Ground-state phase diagram of the hard-core lattice gas on the fcc lattice

The infinite fcc lattice consists of the integer points (x, y, z) with x + y + z even, with metric R² = x² + y² + z². Each site has an occupation n = 0 or 1, and H = Σ V nᵢnⱼ − Σ μ nᵢ, counting each pair once, with couplings labelled by symmetry class. No two particles may form a pair of class 1, 2, 3 or 4.

class | R² | example | pairs per site
1 | 2 | (0,0,0) to (1,1,0) | 6
2 | 4 | (0,0,0) to (2,0,0) | 3
3 | 6 | (0,0,0) to (2,1,1) | 12
4 | 8 | (0,0,0) to (2,2,0) | 6
6 | 12 | (0,0,0) to (2,2,2) | 4
7 | 14 | (0,0,0) to (3,2,1) | 24

Bound the ground-state energy per site, E₀, for all real V₆, V₇ and μ.

With spatial averages θ = ⟨n⟩ and P = ⟨nᵢnⱼ⟩, the energy per site is E = −μθ + 4V₆P₆ + 24V₇P₇. An inequality that holds in every state of a small cluster can be averaged over all the cluster's symmetry images. That makes it a linear constraint on these moments in any configuration, periodic or not. Below, a, b, c, … are the values on a cluster's sites, in order, and brackets give the classes of their pairs.

On the 20-site cluster a (2,−1,−1), b (1,0,−1), c (0,1,−1), d (−1,2,−1), e (1,−1,0), f (0,0,0), g (2,0,0), k (−1,1,0), l (1,1,0), m (0,2,0), o (0,−1,1), p (−1,0,1), r (1,0,1), s (0,1,1), t (2,1,1), u (1,2,1), v (−1,−1,2), w (0,0,2), β (1,1,2), γ (2,2,2), add these lines, whose means follow the arrows:
  a + d + v + γ → 4θ
  −(as + dr + fγ + lv) → −4P₆
  −(ak + am + ap + au + aw + aβ + bv + bγ + cv + cγ + de + dg + do + dt + dw + dβ + eγ + gv + kγ + mv + oγ + pγ + tv + uv) → −24P₇
Over 84 allowed states the least sum is 0, so L₁ = θ − P₆ − 6P₇ ≥ 0.
On the 20-site cluster a (1,0,−1), b (0,1,−1), c (2,1,−1), d (1,−1,0), e (0,0,0), f (2,0,0), g (1,1,0), k (0,2,0), l (2,2,0), m (0,−1,1), o (2,−1,1), p (1,0,1), r (0,1,1), s (2,1,1), t (1,2,1), u (0,0,2), v (2,0,2), w (1,1,2), β (0,2,2), γ (2,2,2), add:
  7(β + γ) − 2(a + b + c + d + e + f + g + k + l + m + o + p + r + s + t + u + v + w) → −22θ
  9(bo + cm) + 2(kv + lu) − 7(eγ + fβ) → 8P₆
  2(bv + cu + ko + lm) − 7(aβ + aγ + bγ + cβ + dβ + dγ + mγ + oβ) → −48P₇
  2(au + av + aw + bu + bw + cv + cw + dk + dl + dt + km + lo + mt + ot) − 7(bβ + cγ + mβ + oγ) → 0, in a further class 5, with R² = 10
Over 61 allowed states the least sum is −2, so L₂ = 1 − 11θ + 4P₆ − 24P₇ ≥ 0.
On a (1,0,−1), b (0,1,−1), c (2,1,−1), d (1,2,−1), e (1,−1,0), f (0,0,0), g (2,0,0), k (−1,1,0), l (1,1,0), m (0,2,0), o (2,2,0), p (0,−1,1), r (−1,0,1), s (1,0,1), t (0,1,1), u (2,1,1), v (1,2,1), w (0,0,2), β (2,0,2), γ (1,1,2), ζ (0,2,2), η (2,2,2), add:
  3γ − 2(a + b + f + g + l + m + o + p + r + s + t + u + v + w + β + ζ + η) → −31θ
  2(fη + gζ + mβ + ow) → 8P₆
  2(aζ + aη + bβ + bη + eζ + eη + kβ + kη + op + or + pη + rη) → 24P₇
  2(aw + aβ + bw + bζ + gr + mp + pv + pζ + ru + rβ) − 2(ck + de) − 3(aγ + bγ) − 5(cγ + dγ) → 0, in class 5
Over 85 allowed states the least sum is −2, so L₃ = 2 − 31θ + 8P₆ + 24P₇ ≥ 0.
On the sites of L₃, add:
  9(c + d) − 4(a + b + e + f + g + k + l + m + o + p + r + s + t + u + v + w + β + γ + ζ + η) → −62θ
  4(fη + gζ + mβ + ow) − 9(cp + dr) → −2P₆
  13(eζ + eη + kβ + kη + pη + rη) + 4(aζ + aη + bβ + bη + op + or) − 9(cw + dw) → 84P₇
  4(aw + aβ + aγ + bw + bγ + bζ + em + eo + ev + gk + gr + ko + ku + mp + pv + pζ + ru + rβ) − 9(ck + cβ + cγ + cη + de + dγ + dζ + dη) → 0, in class 5
Over 85 allowed states the least sum is −4, so L₄ = 2 − 31θ − P₆ + 42P₇ ≥ 0.

These, with the obvious P₆ ≥ 0 and P₇ ≥ 0, enclose a polytope with 6 vertices. As E is linear, its least value at a vertex bounds E₀ from below.

vertex | k with Lₖ = 0 | θ | P₆ | P₇ | E
I | 1 | 0 | 0 | 0 | 0
II | 1, 2, 3, 4 | 1/13 | 1/52 | 1/104 | (V₆ + 3V₇ − μ)/13
III | 2, 3 | 1/14 | 0 | 1/112 | (3V₇ − μ)/14
IV | 1, 2 | 1/15 | 0 | 1/90 | (4V₇ − μ)/15
V | 1, 4 | 1/16 | 1/16 | 0 | (4V₆ − μ)/16
VI | 3, 4 | 2/31 | 0 | 0 | −2μ/31

Periodic structures realize these:
I: the empty lattice.
II: particles only where 4x − y + 3z ≡ 0 mod 13 (13-site cell, space group R-3).
III: particles only at (0,0,0), with periods (3,−1,0), (1,0,3), (0,3,−1) (14-site cell, space group R-3).
IV: particles only where 6x + 5y + 3z ≡ 0 mod 15 (15-site cell, space group I4/m).
V: particles only at (0,0,0), with periods (2,2,2), (2,−2,2), (−2,2,2) (16-site cell, space group Im-3m).

No structure was found for VI, so the bounds do not meet everywhere. At μ = 1, V₆ = 0, V₇ = 1, for example, VI and V give −2/31 ≤ E₀ ≤ −1/16, a gap of 0.77% of the range of the realized vertices' energies, −1/16 to 1/5. A realized vertex is a ground state wherever no adjacent vertex (in brackets) is lower:
I: 4V₇ ≥ μ (IV), 4V₆ ≥ μ (V), μ ≤ 0 (VI).
II: μ ≥ 14V₆ + 3V₇ (III), 7V₇ + 2μ ≥ 15V₆ (IV), 12V₆ + μ ≥ 16V₇ (V), 5μ ≥ 31V₆ + 93V₇ (VI).
III: 14V₆ + 3V₇ ≥ μ (II), 11V₇ + μ ≥ 0 (IV), μ ≥ 31V₇ (VI).
IV: μ ≥ 4V₇ (I), 15V₆ ≥ 7V₇ + 2μ (II), 11V₇ + μ ≤ 0 (III).
V: μ ≥ 4V₆ (I), 16V₇ ≥ 12V₆ + μ (II), 124V₆ + μ ≤ 0 (VI).

The last table starts from the box in which each moment has its own range, and admits the Lₖ by cluster size. It counts the region's vertices and those that a structure realizes. The searches whose results were kept took 0.7 s, with candidate clusters and inequalities already listed.

inequalities | vertices | realized | relative volume
none | 8 | 1 | 112000
up to 20 sites | 4 | 2 | 2.69
up to 22 sites | 6 | 5 | 1.00